Closed-form bounds for a C₁₈H₁₂ hydrocarbon with one square, two hexagons and one octagon in the Hubbard model

The molecule is C₁₈H₁₂, with the SMILES C1=CC=C2C(=C1)C=C1C=CC1=CC1=CC=CC=C12. Its 18 carbons, numbered in that order, have one π orbital each, and the 21 bonds are 1–2–3–4–5–6, 7–8–…–18, 1–6, 4–18, 5–7, 8–11 and 13–18. The Hamiltonian is H = −t Σ hᵢⱼ + U Σ nᵢ↑nᵢ↓, where hᵢⱼ = Σσ (c†ᵢσ cⱼσ + h.c.) hops along a bond. Here t = 1 and U = 3, so energies are in units of t.

We bracket E₀, the lowest energy of this finite lattice model with 18 π electrons, from the bond graph and its spectrum. Working figures are rounded, while bounds come from interval arithmetic.

Bounds are rounded outwards (lower ones down, upper ones up), and working figures to the nearest. Gaps and percentages come from the printed bounds, and a percentage after “at least” is rounded down.

The graph is bipartite, with the nine atoms 1, 3, 5, 8, 10, 12, 14, 16 and 18 on one sublattice and nine on the other, so by Lieb's theorem the ground state has spin 0. Its adjacency matrix A has no zero eigenvalues, and the eigenvalues are ±x, where y = x² solves y⁹ − 21y⁸ + 178y⁷ − 789y⁶ + 1988y⁵ − 2910y⁴ + 2420y³ − 1065y² + 217y − 16 = 0. So x = 2.4730, 2.1647, 2.0173, 1.3622, 1.3253, 1.1874, 0.8285, 0.4864 and 0.4288. Dropping the repulsion gives E₀ ≥ −2Σx ≥ −24.548.

At half filling the repulsion equals 1.5Σ(nᵢ − 1)². Give each atom all of its repulsion and half of each hop. Its d neighbours act as one orbital with hopping √d/2, so that star's lowest energy is 0.75 − √(0.5625 + d). With 12 of degree 2 and six of degree 3, E₀ ≥ −12×0.8508 − 6×1.1375 = −17.0346.

Langer and Mattis's bound splits H − 13.5 by spin, into two copies of Tσ + 0.75Σsᵢ(nᵢσ − ½), where Tσ is one spin's hopping and sᵢ = 2nᵢ,−σ − 1 = ±1 is conserved. With s the diagonal matrix of those signs, each is at least −½tr√(A² + 0.5625 − 0.75(As + sA)). Changing sign on one sublattice reverses only the last term, so by concavity it can be dropped:
E₀ ≥ 13.5 − tr√(A² + 0.5625) ≈ 13.5 − 2(2.5842 + 2.2909 + 2.1522 + 1.5550 + 1.5228 + 1.4044 + 1.1175 + 0.8939 + 0.8639) = −15.2696, and the certified bound is E₀ ≥ −15.270.

Counting closed walks avoids the eigenvalues. From tr A² = 42, Jensen's inequality gives E₀ ≥ 13.5 − 18√(7/3 + 0.5625) ≥ −17.131. The graph has 21 bonds, 30 two-bond paths, 43 three-bond paths, six three-armed stars, one 4-cycle, two tailed 4-cycles and two 6-cycles, so tr A⁴ = 2×21 + 4×30 + 8×1 = 170 and tr A⁶ = 2×21 + 12×30 + 6×43 + 12×6 + 48×1 + 12×2 + 12×2 = 828. The Gauss rule with these moments of y = x² has nodes at the roots of 324y² − 1941y + 1469, 0.8886 and 5.1021, with weights 11.8282 and 6.1718. It can only overestimate √(y + 0.5625), whose fourth derivative is negative, so E₀ ≥ −15.438, which recovers 91% of the 1.861 that Jensen lost.

For upper bounds, let the two spins fill the negative levels of −A with opposite staggered potentials ±Δ. At Δ = 0.9, with ω = √(x² + Δ²), each eigenvalue ±x contributes −x²/ω to the hopping energy and Δ/ω to the total staggered moment.

x | eigenvalues | ω | x²/ω | Δ/ω
2.4730 | 2 | 2.6317 | 2.3239 | 0.3420
2.1647 | 2 | 2.3443 | 1.9989 | 0.3839
2.0173 | 2 | 2.2090 | 1.8422 | 0.4074
1.3622 | 2 | 1.6327 | 1.1365 | 0.5512
1.3253 | 2 | 1.6020 | 1.0964 | 0.5618
1.1874 | 2 | 1.4899 | 0.9463 | 0.6041
0.8285 | 2 | 1.2233 | 0.5611 | 0.7357
0.4864 | 2 | 1.0230 | 0.2313 | 0.8798
0.4288 | 2 | 0.9969 | 0.1844 | 0.9028

The hopping energy is −20.6420, and the moment per atom is m = 0.59652. Each atom's double occupancy is (1 − mᵢ²)/4, and uneven moments only lower the total, so this spin-density wave's repulsion is at most 13.5(1 − m²) ≈ 8.6962, and E₀ ≤ −11.945. A self-consistent unrestricted determinant reaches −11.982, with |n↑ − n↓| = 0.71 (9, 10), 0.65 (7, 12), 0.59 (6, 8, 11, 14), 0.58 (3, 17), 0.57 (1, 2, 15, 16), 0.50 (4, 18) and 0.49 (5, 13) on the atoms in brackets.

The free determinant Φ can also be mixed with Σ(nᵢ↑ − ½)(nᵢ↓ − ½)Φ. Φ's bond orders pᵢⱼ = (sign A)ᵢⱼ are 0.645 (1–2), 0.679 (1–6), 0.672 (2–3), 0.623 (3–4), 0.547 (4–5), 0.399 (4–18), 0.604 (5–6), 0.454 (5–7), 0.770 (7–8), 0.461 (8–9), 0.265 (8–11) and 0.700 (9–10) up to symmetry. Before rounding, they have Σp⁴ = 3.205 over all pairs and Σp³ = 4.742 over bonds. By Wick's theorem the new state has norm² v = (18 + 2×3.205)/16 = 1.526, and lies (24.547 + 2×4.742)/(4v) = 5.575 above Φ. This two-state mixture has about −11.047 + 2.7875 − √(2.7875² + 9v), and gives E₀ ≤ −12.896.

A product of singlets puts the six-electron ground state on the hexagons {1, 2, 3, 4, 5, 6} and {13, 14, 15, 16, 17, 18} (at most −4.4333 each) and the two-electron one on 7–8, 9–10 and 11–12 (1.5 − √6.25 = −1.0000 each). The other six bonds average to zero, so E₀ ≤ −11.866.

With the two-state mixture, −15.270 ≤ E₀ ≤ −12.896, a gap of 18% of that state's binding energy from separate atoms. A matrix-product state of bond dimension 200 reaches −13.849, so at least 40% of that gap is on the upper side. Redoing the closed-form constructions at other U, with Δ retuned (to 0, the free determinant, for U ≤ 1), gives:

U | E₀ ≥ | ≤ spin-density wave | ≤ two-state mixture | ≤ product of singlets | gap to the best of these
0.5 | −22.441 | −22.297 | −22.364 | −19.847 | 0.34%
1 | −20.607 | −20.047 | −20.308 | −17.886 | 1.5%
2 | −17.606 | −15.549 | −16.484 | −14.527 | 6.8%
4 | −13.410 | −9.537 | −9.432 | −9.822 | 37%
8 | −8.764 | −5.114 | 3.974 | −5.512 | 59%
16 | −4.961 | −2.607 | 30.283 | −2.859 | 74%